Ranking 4 shapes of H₆⁵⁺

Shape I: Sites 1–6 are fixed at (0,1,0), (1,0,1), (2,1,0), (2,1,2), (3,2,1) and (4,1,0), in units of 2.8/√3.
Shape II: Sites 1–6 are fixed at (0,0,0), (0,2,2), (1,1,1), (1,1,3), (2,0,2) and (2,2,4), in units of 2.8/√3.
Shape III: Sites 1–6 are fixed at (0,1,0), (1,0,1), (2,1,0), (2,3,2), (3,2,1) and (3,2,3), in units of 2.8/√3.
Shape IV: Sites 1–6 are fixed at (0,2,1), (1,1,0), (2,0,1), (2,2,1), (3,1,0) and (4,2,1), in units of 2.8/√3.
Each site holds a proton. An electron in ℝ³ has H = −½Δ − Σ Zᵢ/rᵢ in atomic units, Zᵢ being the 6 charges and rᵢ its distances to them. How do I, II, III and IV rank by the ground energy E, and by E + U with the nuclear repulsion U?

Bounds are rounded outwards (lower ones down, upper ones up). Differences and the percentage come from the printed bounds.

First, each one's point group, its repulsion, and the upper bound from an atomic orbital exp(−Zᵢrᵢ) on the best site:
I (C₂): U = 6/2.8 + 3/√(31.36/3) + 3/√(62.72/3) + 2/√(86.24/3) + 1/√(125.44/3) is in [4.25452, 4.25453]. Site 3 feels the potential 2/2.8 + 3/3.23 ≈ 1.64, and gives E ≤ −2.12.
II (C₂h): U = 6/2.8 + 1/√(31.36/3) + 5/√(62.72/3) + 2/√(86.24/3) + 1/√62.72 is in [4.04496, 4.04497]. Site 3 feels the potential 3/2.8 + 1/3.23 + 1/5.36 ≈ 1.57, and gives E ≤ −2.05.
III (C₂): U = 5/2.8 + 2/√(31.36/3) + 2/√(62.72/3) + 3/√(86.24/3) + 2/5.6 + 1/√(148.96/3) is in [3.90030, 3.90031]. Site 3 feels the potential 2/2.8 + 1/3.23 + 1/4.57 + 1/5.36 ≈ 1.43, and gives E ≤ −1.91.
IV (Cs): U = 6/2.8 + 4/√(31.36/3) + 2/√(62.72/3) + 2/√(86.24/3) + 1/√(125.44/3) is in [4.34511, 4.34512]. Site 4 feels the potential 2/2.8 + 3/3.23 ≈ 1.64, and gives E ≤ −2.12.

By Lieb's monotonicity theorem, E can't fall if none of the 15 distances shrinks.
E(IV) ≤ E(I): sending IV's sites 1–6 to I's 1, 2, 4, 3, 5, 6 stretches R₂₅ from 3.23 to 4.57.
E(IV) ≤ E(II): sending IV's sites 1–6 to II's 1, 3, 2, 5, 4, 6 stretches R₁₄ from 3.23 to 4.57, R₁₆ from 6.47 to 7.92, R₃₄ from 3.23 to 4.57 and R₄₆ from 3.23 to 4.57.

Write E = −k²/2. Relative to −½Δ + k²/2, each k/rᵢ has the eigenvalue 1/n on the nth shell of Sturmians (hydrogen orbitals with exponent k) about its site. Raising these to 1/(N+1) past shell N can only strengthen the attraction, and dropping them only weaken it, so finite matrices enclose E (Birman–Schwinger). The table has these enclosures, and how many of the 6 pairs they order.
N | I | II | III | IV | by E | by E+U | time
2 | [−3.59, −1.26] | [−3.58, −1.22] | [−3.58, −1.14] | [−3.59, −1.31] | 0 | 0 | 80 ms
4 | [−2.40, −1.97] | [−2.37, −1.88] | [−2.28, −1.72] | [−2.44, −2.04] | 0 | 0 | 90 ms
6 | [−2.297, −2.226] | [−2.25, −2.14] | [−2.12, −1.99] | [−2.351, −2.280] | 4 | 4 | 0.2 s
8 | [−2.282, −2.256] | [−2.226, −2.192] | [−2.092, −2.053] | [−2.337, −2.312] | 6 | 5 | 0.7 s
10 | [−2.277, −2.263] | [−2.220, −2.203] | [−2.085, −2.064] | [−2.333, −2.319] | 6 | 5 | 2.6 s

N = 10 leaves open II/III in E + U. The ground state is invariant under its point group, and the same shells give a floor ρ under the second invariant level. So an invariant Gaussian trial function with variance σ² has Temple's E ≥ ⟨H⟩ − σ²/(ρ − ⟨H⟩).
II: 233 functions (16 s) give E ≤ ⟨H⟩ ≤ −2.213560 and σ² ≤ 5.57×10⁻⁵; with ρ = −1.69, E(II) ≥ −2.213560 − 5.57×10⁻⁵/0.52356 ≥ −2.21367.
III: 339 functions (16 s) give E ≤ ⟨H⟩ ≤ −2.076982 and σ² ≤ 3.02×10⁻⁵; with ρ = −1.78, E(III) ≥ −2.076982 − 3.02×10⁻⁵/0.296982 ≥ −2.07709.

With the best bounds above, the differences in E are I − IV in [0.042, 0.070], II − I in [0.049, 0.064] and III − II in [0.13647, 0.13669]. So IV < I < II < III. The widest enclosure is 5.8% of the least difference between IV and III, 0.24191. The differences in E + U are II − III in [0.00796, 0.00820], I − II in [0.146, 0.161] and IV − I in [0.020, 0.049]. So III < II < I < IV.